Temple and Schur bounds for V₄ as a square

All 4 sites are V⁴⁺ (s = 1/2). H = Σ J Sᵢ·Sⱼ over 4 bonds (model values, cm⁻¹):
J = 25 on 1–2
J = 24 on 2–3
J = 20 on 3–4
J = 16 on 1–4
Bound E(S), the lowest energy of total spin S, and find the ground state's spin.

Bounds are rounded outwards (lower ones down, upper ones up), and the terms of Schur's sum are rounded up. Errors and differences come from the printed numbers.

With S(…) summing spins, H is H₀ = 20 S(1,3)·S(2,4) plus V = 5 S₁·S₂ − 4 S₁·S₄ + 4 S₂·S₃. If S(1,3) and S(2,4) have spins a and b, H₀ has Kambe's levels ε = −10 a(a+1) − 10 b(b+1) + 10 S(S+1). Piece by piece,
  4 S₂·S(1,3) ≥ −4×(1/2)×(1 + 1) = −4
  S₁·S₂ ≥ −(1/2)×(1/2 + 1) = −0.75
  −4 S₁·S₄ ≥ −4×(1/2)×(1/2) = −1
Pairs in several pieces get their full J: 4 + 1 = 5 on 1–2. So V ≥ −4 − 0.75 − 1 = −5.75.

By Weyl, a sector's nth level is at least its nth ε − 5.75; ρ is this bound for n = 2. Its first Kambe state has ⟨H⟩ = η ≥ E, where each bond of V adds J × projection factors × the dot product of the groups it joins. V's squared elements w to other states follow from 6j symbols, and only nonzero ones are listed. Temple gives E ≥ η − Σw/(ρ − η) if η < ρ. The Schur complement gives E ≥ L if L < ρ and Σ w/(ε − 5.75 − L) ≤ η − L.

S = 1, 3 multiplets: (a, b) = (1, 1) at ε = −20, (0, 1) at 0, (1, 0) at 0.
  η = −20 + 5×(1/2)×(1/2)×(−1) − 4×(1/2)×(1/2)×(−1) + 4×(1/2)×(1/2)×(−1) = −21.25, and ρ = −5.75.
  To (0, 1) at 0: w = (5 − 4 − 4)²×1/8 = 1.125
  To (1, 0) at 0: w = (5 + 4 + 4)²×1/8 = 21.125
  Temple: E ≥ −21.25 − 22.25/15.5 ≥ −22.686.
  Schur: L = −22.573 works, as 1.125/16.823 + 21.125/16.823 ≤ 0.0669 + 1.2558 = 1.3227 ≤ 1.323.

S = 0, 2 multiplets: (a, b) = (1, 1) at ε = −40, (0, 0) at 0.
  η = −40 + 5×(1/2)×(1/2)×(−2) − 4×(1/2)×(1/2)×(−2) + 4×(1/2)×(1/2)×(−2) = −42.5, and ρ = −5.75.
  To (0, 0) at 0: w = (5 + 4 − 4)²×3/16 = 4.6875
  Temple: E ≥ −42.5 − 4.6875/36.75 ≥ −42.628.
  Schur: L = −42.628 works, as 4.6875/36.878 ≤ 0.1272 ≤ 0.128.

Diagonalization certifies −22.2294 ≤ E(1) ≤ −22.2293. Errors from that upper end, relative to η − E ≈ −21.25 + 22.2293 = 0.9793, with Schur and Ritz keeping the lowest Kambe states exactly:
  Weyl: ≥ −25.75 (360%)
  Temple: ≥ −22.686 (47%)
  1 state: ≥ −22.573 (35%), ≤ −21.25 (100%)
Second-order perturbation theory, −21.25 − 1.125/20 − 21.125/20 ≈ −22.363, is too low by 14% of η − E.

For other spins Weyl gives E(2) ≥ 14.25 from (1, 1). So S = 0 is lowest, by between −22.2294 + 42.5 = 20.2706 and −22.2293 + 42.628 = 20.3987 cm⁻¹.